²⁵Mg in Elliott's model with spin–orbit coupling and pairing: Casimir bounds

²⁵Mg is modelled as four protons and five neutrons in the sd shell, a finite basis of six oscillator orbitals, outside ¹⁶O. In MeV,
H = −0.02 Q·Q − 0.5 Σl·s − 0.2 P,
where Q = Σ √(16π/5) r²Y₂ is Elliott's quadrupole operator within the shell (oscillator length 1), Σl·s is the spin–orbit coupling, and P is isovector pairing, which has the eigenvalue 6 on one fully coherent L = S = 0 pair. Bound the ground-state energy E.

Bounds are rounded outwards (lower ones down, upper ones up). Gaps come from the printed numbers.

E is at least the sum of the terms' separate minima, which group theory bounds. Q·Q = 4C − 3L(L + 1) ≤ 4C, with the SU(3) Casimir C = λ² + μ² + λμ + 3λ + 3μ. The orbital symmetry is a Young diagram of 9 boxes, with at most four columns (for the four spin–isospin states). Its greatest C comes from giving its rows to orbitals (n_z, n_x, n_y) in an extreme order, with λ = Σ(n_z − n_x) and μ = Σ(n_x − n_y). For [4 4 1],
4·(2,0,0) + 4·(1,1,0) + (1,0,1) = (13, 4, 1), so (λ, μ) = (9, 3) and C = 153.
Another order gives 4·(2,0,0) + 4·(1,1,0) + (0,2,0) = (12, 6, 0), so (λ, μ) = (6, 6) and C = 144.
The best eight of the 14 diagrams are:
diagram | quanta | (λ, μ) | C | −0.08 C
[4 4 1] | (13, 4, 1) | (9, 3) | 153 | −12.24
[4 3 2] | 4·(2,0,0) + 3·(1,1,0) + 2·(1,0,1) = (13, 3, 2) | (10, 1) | 144 | −11.52
[4 3 1 1] | 4·(2,0,0) + 3·(1,1,0) + (1,0,1) + (0,2,0) = (12, 5, 1) | (7, 4) | 126 | −10.08
[4 2 2 1] | 4·(2,0,0) + 2·(1,1,0) + 2·(1,0,1) + (0,2,0) = (12, 4, 2) | (8, 2) | 114 | −9.12
[3 3 3] | 3·(2,0,0) + 3·(1,1,0) + 3·(1,0,1) = (12, 3, 3) | (9, 0) | 108 | −8.64
[3 3 2 1] | 3·(2,0,0) + 3·(1,1,0) + 2·(1,0,1) + (0,2,0) = (11, 5, 2) | (6, 3) | 90 | −7.2
[4 2 1 1 1] | 4·(2,0,0) + 2·(1,1,0) + (1,0,1) + (0,2,0) + (0,1,1) = (11, 5, 2) | (6, 3) | 90 | −7.2
[3 3 1 1 1] | 3·(2,0,0) + 3·(1,1,0) + (1,0,1) + (0,2,0) + (0,1,1) = (10, 6, 2) | (4, 4) | 72 | −5.76

Next, l·s is 1 in d5/2, 0 in s1/2 and −3/2 in d3/2. Filling in that order with protons and with neutrons, Σl·s ≤ [4·1] + [5·1] = 9. The SO(5) quasi-spin Casimir gives P = (9 − v)(21 − v)/8 + [t(t + 1) − T(T + 1)]/2, when v nucleons of isospin t are unpaired. For T ≥ 1/2, its greatest values are 20 at (v, t, T) = (1, 1/2, 1/2), 37/2 at (1, 1/2, 3/2), 16 at (1, 1/2, 5/2), 15 at (3, 3/2, 1/2) and 27/2 at (3, 1/2, 1/2). Together, E ≥ −12.24 − 0.5·9 − 0.2·20 = −20.74 MeV.

The density-matrix conditions DQG (⟨O†O⟩ ≥ 0 for O quadratic in the nucleon operators) and T1, T2 (⟨O†O + OO†⟩ ≥ 0 for cubic O), averaged over isospin with ⟨T²⟩ ≥ 3/4, treat the terms together. The caps Q·Q ≤ 612, Σl·s ≤ 9 and P ≤ 20 can be added to them. Gaps to the best upper bound are shares of the quadrupole energy's cap, 12.24 MeV, and the relaxations' means are uncertified.
method | bound | gap | ⟨Q·Q⟩ | ⟨Σl·s⟩ | ⟨P⟩ | time
separate minima | ≥ −20.74 | 47% | – | – | – | –
DQG | ≥ −21.10 | 50% | 780.65 | 2.25 | 21.76 | 80 ms
DQG, caps | ≥ −19.06 | 33% | 612.00 | 5.67 | 19.88 | 70 ms
DQG, T1, T2 | ≥ −16.98 | 16% | 606.85 | 3.37 | 15.76 | 0.7 s
DQG, T1, T2, caps | ≥ −16.98 | 16% | 606.85 | 3.37 | 15.76 | 0.7 s
Hartree–Fock | ≤ −13.06 | – | 494.37 | 3.95 | 6.00 | 0.2 s
diagonalization | ≤ −15.03 | – | 556.57 | 3.51 | 10.72 | 3 s

The DQG optimum exceeds Q·Q's cap by 168.65 and P's cap by 1.76. Adding one cap alone raises its bound to −19.06 for Q·Q and −21.00 for P, and the other changes nothing to these digits. With T1 and T2, the caps add nothing to these digits. In the best trial state, the terms fall short of their caps by 0.02·(612 − 556.57) ≈ 1.11 MeV (Q·Q), 0.5·(9 − 3.51) ≈ 2.75 MeV (Σl·s) and 0.2·(20 − 10.72) ≈ 1.86 MeV (P). In all, −16.98 ≤ E ≤ −15.03 MeV, with the lower bound from the row for DQG, T1 and T2, whose own certificate isn't printed. Since no other term can pass its cap, the ground state has ⟨Q·Q⟩ ≥ (15.03 − 0.5·9 − 0.2·20)/0.02 ≥ 326.